Four particles with a Yukawa potential: the lowest level of each permutation symmetry

Four particles of equal mass move in the three-dimensional continuum at zero total momentum, with H = Σpᵢ²/2m + Σv(rᵢⱼ) over 6 pairs and v(r) = −exp(−0.05r)/r. Units are ħ = m = 1. Functions of their positions are sorted by Young diagrams, from the symmetric [4] to the antisymmetric [1,1,1,1]. Bound the bottom E of the spectrum for each diagram. Which orderings follow?

Bounds and ranges are rounded outwards (lower ends down, upper ends up). Gaps come from the printed numbers.

Pairs. At zero total momentum H is the sum over pairs of ap² + v with a = 2/4 (Hall–Post), so an even pair is above that operator's lowest even level, and an odd pair above its lowest odd one (0 if there is none). These are at least −0.4519 and −0.0808. On average, even pairs outnumber odd ones by the diagram's content, Σ(column − row).
Stars. H is also half the sum, over each choice of a central particle, of the others moving independently around it in ap² + v with a = 1/3 (Lévy-Leblond). They must fill its levels as if each column of the diagram were one kind of fermion. Let Fₙ be the sum of the lowest n states; labels such as 1p count the levels within a partial wave. A column of length n then contributes [(4 − n)Fₙ + nFₙ₋₁]/2. The lowest states are at or above −0.7013 (1s), −0.1422 (2s) and −0.1415 (1p ×3).
diagram | content | even, odd pairs | pairs: E ≥
[4] | 6 | 6, 0 | −2.712
[3,1] | 2 | 4, 2 | −1.970
[2,2] | 0 | 3, 3 | −1.599
[2,1,1] | −2 | 2, 4 | −1.227
[1,1,1,1] | −6 | 0, 6 | −0.485
Stars beat pairs for none of these; for [1,1,1,1] they give 2 F₃ ≥ −1.970.

Upper bounds come from one determinant for each column, a product that has exactly that symmetry because the columns fill nested sets of oscillator orbitals, the lowest being exp(−r²/2s), filled in the order x, y, z, xx, xy, xz, yy, …. With Q quanta, their internal kinetic energy is (Q + 4.5)/2s, and their potential energy is a sum of Talmi integrals Iₖ, the means of v in the densities r²ᵏ exp(−r²/2s). As v is concave in r², any tangent α + λr² lies above it, and that solvable problem bounds E from the same side (envelope theory). The gap to the best lower bound is relative to the size of the lower bound.
diagram | Q | ⟨V⟩ | s | E ≤ | envelope: E ≤ | gap
[4] | 0 | 6I₀ | 0.887 | −2.257 | −1.049 | 17%
[3,1] | 1 | 4I₀ + 2I₁ | 1.69 | −1.362 | −0.616 | 31%
[2,2] | 2 | (11/4)I₀ + (5/2)I₁ + (3/4)I₂ | 2.92 | −0.859 | −0.372 | 46%
[2,1,1] | 2 | 2I₀ + 4I₁ | 3.11 | −0.790 | −0.372 | 36%
[1,1,1,1] | 3 | 6I₁ | 5.8 | −0.413 | −0.223 | 15%

What follows. The bounds order 8 of the 10 pairs of diagrams, through chains of these steps: [4] is below [3,1] and [2,2]; [3,1] is below [2,1,1]; [2,2] and [2,1,1] are below [1,1,1,1]. The step from [4] to [3,1] costs between 0.28 and 1.4.